Overlapping pair projectors on an open chain of four sites

Each site has d states, and Pᵢⱼ projects two sites on the pair state (i,j) = Σₖ|kk⟩/√d. Enclose the lowest eigenvalue E₀ of
  (a) H = −3P₁₂ − P₂₃ − 3P₃₄, with d = 3
  (b) H = −P₁₂ − P₂₃ − P₃₄, with d = 3
  (c) H = −3P₁₂ − 2P₂₃ − 2P₃₄, with d = 4

Bounds, including intermediate ones, are rounded outwards (lower ones down, upper ones up). Percentages come from the rounded numbers as printed.

(a) Giving each term its own lowest eigenvalue, E₀ ≥ −7. Two projectors that share a site obey PP′P = P/d², so their ranges overlap by 1/d. Divide each bond's coupling into weights w for its two ends. Around one site, Σ wP is then at most the top eigenvalue of the Gram matrix with diagonal w and other entries √(ww′)/d. That matrix is diagonal plus rank one, so a number λ, no less than any w, is at least that eigenvalue if Σ w/(dλ − (d − 1)w) ≤ 1. Split −H into the left sides of
  3P₁₂ + (1/2)P₂₃ ≤ 3.07, as 3/3.21 + 0.5/8.21 ≤ 0.9955
  (1/2)P₂₃ + 3P₃₄ ≤ 3.07, as 0.5/8.21 + 3/3.21 ≤ 0.9955
So E₀ ≥ −6.14.

For an upper bound, take 4a + b with a = (1,2)(3,4), b = (1,4)(2,3). Two such products, drawn together, form loops, and overlap by d^(loops − pairs). Pᵢⱼ multiplies that by 1 if i and j are an odd number of steps apart on a loop, by 1/d if an even number, and by 1/d² if on different loops. So
  ⟨a|H|a⟩ = −(6 + 1/9) = −55/9
  ⟨a|b⟩ = 1/3, ⟨a|H|b⟩ = −(1/3)(7) = −7/3
  ⟨b|H|b⟩ = −(1 + 6/9) = −5/3
and ⟨H⟩ = [16·(−55/9) + 8·(−7/3) − 5/3]/[16 + 8·(1/3) + 1] = −1063/177 ≤ −6.0056.

Hence −6.14 ≤ E₀ ≤ −6.0056, a gap of 2.6% of the trial energy's depth below the spectrum's mean (at −7/9). Numerically (uncertified) E₀ ≈ −6.1300, so the upper bound has 93% of the slack.

(b) Term by term, E₀ ≥ −3. Split −H into the left sides of
  P₁₂ + (1/2)P₂₃ ≤ 1.1, as 1/1.3 + 0.5/2.3 ≤ 0.9867
  (1/2)P₂₃ + P₃₄ ≤ 1.1, as 0.5/2.3 + 1/1.3 ≤ 0.9867
So E₀ ≥ −11/5 = −2.2.

For an upper bound, take 4a + b with a = (1,2)(3,4), b = (1,4)(2,3). So
  ⟨a|H|a⟩ = −(2 + 1/9) = −19/9
  ⟨a|b⟩ = 1/3, ⟨a|H|b⟩ = −(1/3)(3) = −1
  ⟨b|H|b⟩ = −(1 + 2/9) = −11/9
and ⟨H⟩ = [16·(−19/9) + 8·(−1) − 11/9]/[16 + 8·(1/3) + 1] = −129/59 ≤ −2.1864.

Hence −2.2 ≤ E₀ ≤ −2.1864, a gap of 0.73% of the trial energy's depth below the spectrum's mean (at −1/3). Numerically E₀ ≈ −2.1872, so the lower bound has 94% of the slack.

(c) Term by term, E₀ ≥ −7. Split −H into the left sides of
  3P₁₂ + P₂₃ ≤ 3.09, as 3/3.36 + 1/9.36 ≤ 0.9997
  P₂₃ + 2P₃₄ ≤ 2.12, as 1/5.48 + 2/2.48 ≤ 0.9890
So E₀ ≥ −5.21.

For an upper bound, take 4a + b with a = (1,2)(3,4), b = (1,4)(2,3). So
  ⟨a|H|a⟩ = −(5 + 2/16) = −41/8
  ⟨a|b⟩ = 1/4, ⟨a|H|b⟩ = −(1/4)(7) = −7/4
  ⟨b|H|b⟩ = −(2 + 5/16) = −37/16
and ⟨H⟩ = [16·(−41/8) + 8·(−7/4) − 37/16]/[16 + 8·(1/4) + 1] = −1573/304 ≤ −5.1743.

Hence −5.21 ≤ E₀ ≤ −5.1743, a gap of 0.75% of the trial energy's depth below the spectrum's mean (at −7/16). Numerically E₀ ≈ −5.1956, so the upper bound has 60% of the slack.